Lehmann's bounds on three ¹A₁ levels of LiHe₂⁵⁺ (isosceles triangle with apex angle 90°, R = 0.6 bohr)

Two electrons move in the continuum around fixed nuclei: He(1) and He(2) are each a distance R from Li, at an angle of 90°, where R = 0.6. In atomic units Ĥ = h₁ + h₂ + 1/r₁₂, with h = −∇²/2 − 2/r_He(1) − 3/r_Li − 2/r_He(2). Energies omit the nuclear repulsion, 2·6/0.6 + 4/0.8485 ≈ 24.714. The point group is C2v, with He(1) at (0, 0.42, −0.18), Li at (0, 0, 0.24) and He(2) at (0, −0.42, −0.18). In the sector ¹A₁ (totally symmetric), the levels are E₀ ≤ E₁ ≤ …, with each multiplet counted once. Enclose the lowest few together.

Energy bounds are rounded outwards (lower ones and ρ down, upper ones up), and certified gaps are rounded up. Heights above E₀ and their percentages come from the printed bounds.

The states of h below −1.16 are counted by the eigenvalues above 1 of its Birman–Schwinger kernel. Expanding that in 1950 Sturmians, with a bound on the rest, shows that eigenvalue number 31 is at most 0.941, so there are only 30: 13×a₁ + 7×b₂ + 7×b₁ + 3×a₂. Gaussian orbitals |i⟩ approximate those, and 5×a₁ + 2×b₂ + a₂ + 2×b₁ more allow for correlation. Bounds on their residuals prove h ≥ Σ eᵢ|i⟩⟨i| − 1.16(1 − P), where P projects on all 40. These are the main ones used below, with their radius about the centre of charge, their mean inverse distance from each kind of centre (which shows where they sit) and their e:

orbital | √⟨r²⟩ | ⟨1/r_He(1)⟩ | ⟨1/r_Li⟩ | e
1a₁ | 0.501 | 1.91 | 3.07 | −11.391
2a₁ | 0.833 | 1.50 | 1.81 | −5.905
3a₁ | 1.4 | 0.89 | 1.13 | −4.074
4a₁ | 1.5 | 0.90 | 0.83 | −2.919
5a₁ | 1.8 | 0.71 | 0.74 | −2.616
6a₁ | 1.9 | 0.67 | 0.74 | −2.582
7a₁ | 2.7 | 0.49 | 0.58 | −2.060

Without repulsion a configuration has its bare energy, the sum of its e. A state with an electron outside P is only known to lie above −11.391 − 1.16 = −12.551, a ceiling on every bound from these orbitals. Bazley's projection restores part of the repulsion: by Cauchy–Schwarz, 1/r₁₂ is at least the operator that is (Q r₁₂ Q)⁻¹ on a set Q of configurations and 0 elsewhere, so that replacement lowers every level.

Alone in Q, a configuration is lifted by 1/⟨r₁₂⟩, which is less than its true ⟨1/r₁₂⟩, while the others stay at their bare energies. The lowest few are:

sector | configuration | bare | ⟨r₁₂⟩ | bare + 1/⟨r₁₂⟩ | ⟨1/r₁₂⟩
¹A₁ | (1a₁)² | −11.391 − 11.391 = −22.782 | 0.6352 | −21.21 | 2.08
¹A₁ | 1a₁ 2a₁ | −11.391 − 5.905 = −17.296 | 0.8074 | −16.06 | 1.71
¹A₁ | 1a₁ 3a₁ | −11.391 − 4.074 = −15.465 | 1.316 | −14.71 | 1.06
¹A₁ | 1a₁ 4a₁ | −11.391 − 2.919 = −14.310 | 1.526 | −13.65 | 0.842
¹A₁ | 1a₁ 5a₁ | −11.391 − 2.616 = −14.007 | 1.714 | −13.42 | 0.737
¹A₁ | 1a₁ 6a₁ | −11.391 − 2.582 = −13.973 | 1.824 | −13.42 | 0.711
¹A₁ | 1a₁ 7a₁ | −11.391 − 2.060 = −13.451 | 2.549 | −13.06 | 0.549

That projection supplies a ρ ≤ Eₙ. Take the lowest n Ritz functions ψ of K correlated Gaussians, with upper bounds λ and residuals r = (Ĥ − λ)ψ. If their matrix of (Ĥ − x)(Ĥ − ρ) has k negative eigenvalues, then at least k levels lie between x and ρ, so Eₙ₋ₖ > x. That is Lehmann's bound. Even with half its kinetic energy, h is certified to stay above −16.3. So with T the electrons' kinetic energy and any s > 0, Ĥ + c ≥ (T + s)/2 for c = 32.6 + s/2. Dividing the product by Ĥ + c gives a weighted bound, in which (ρ + c)μ takes the place of ‖r‖² when x is near λ, for a certified μ ≥ 2⟨r|(T + s)⁻¹|r⟩. For comparison, "one by one" estimates the gap from applying that to single functions from the top down, each taking as its ρ the better of the result for the level above and Bazley's bound on it.

¹A₁ has 18·19/2 (a₁⊗a₁) + 9·10/2 (b₂⊗b₂) + 9·10/2 (b₁⊗b₁) + 4·5/2 (a₂⊗a₂) = 271 configurations. With Q made from the lowest orbitals:

orbitals | size of Q | E₀ ≥ | E₁ ≥ | E₂ ≥ | E₃ ≥
1 | 1 | −21.208 | −17.296 | −15.465 | −14.310
2 | 2 | −21.185 | −17.296 | −15.465 | −14.310
3 | 4 | −21.153 | −16.032 | −15.465 | −14.310
4 | 5 | −21.145 | −16.032 | −15.465 | −14.310
6 | 12 | −21.103 | −16.015 | −14.661 | −14.007
9 | 18 | −21.098 | −16.008 | −14.656 | −14.007
13 | 34 | −21.089 | −15.968 | −14.652 | −13.635
30 | 153 | −21.069 | −15.949 | −14.610 | −13.610
35 | 202 | −21.049 | −15.880 | −14.606 | −13.583
40 | 271 | −20.926 | −15.806 | −14.525 | −13.568

Take n = 3, ρ = −13.568, s = 10 and c = 37.6. In brackets is each Ritz value's gap to its weighted lower bound, with both rounded outwards:

K | λ₀ | λ₁ | λ₂ | seconds
12 | −20.741 (0.507) | −15.501 (3.834) | −14.392 (3.672) | 0.7
24 | −20.789 (0.152) | −15.676 (0.870) | −14.454 (1.200) | 1.6
48 | −20.805 (0.034) | −15.710 (0.169) | −14.477 (0.228) | 4.1
96 | −20.8089 (0.0044) | −15.716 (0.026) | −14.481 (0.042) | 9.7
192 | −20.80939 (0.00050) | −15.7175 (0.0030) | −14.4818 (0.0053) | 29
384 | −20.809441 (0.000057) | −15.71769 (0.00034) | −14.48192 (0.00067) | 120

At K = 384, the certified gaps compare with the estimates from the matrix's diagonal alone:

level | ‖r‖²/(ρ − λ) | unweighted gap | μ(ρ + c)/(ρ − λ) | weighted gap | one by one
E₀ | 0.853/7.241441 ≈ 0.12 | 0.12 | 1.68×10⁻⁵·24.032/7.241441 ≈ 5.6×10⁻⁵ | 0.000057 | 7.2×10⁻⁵
E₁ | 0.626/2.14969 ≈ 0.29 | 0.30 | 3.00×10⁻⁵·24.032/2.14969 ≈ 0.00034 | 0.00034 | 0.00056
E₂ | 0.672/0.91392 ≈ 0.74 | 0.74 | 2.51×10⁻⁵·24.032/0.91392 ≈ 0.00066 | 0.00067 | 0.00066

level | leading configurations (uncertified) | best enclosure | height above E₀
E₀ | (1a₁)² 99% | [−20.809498, −20.809441] | —
E₁ | 1a₁ 2a₁ 96% | [−15.71803, −15.71769] | [5.091411, 5.091808] (±0.0039%)
E₂ | 1a₁ 3a₁ 96% | [−14.48259, −14.48192] | [6.326851, 6.327578] (±0.0057%)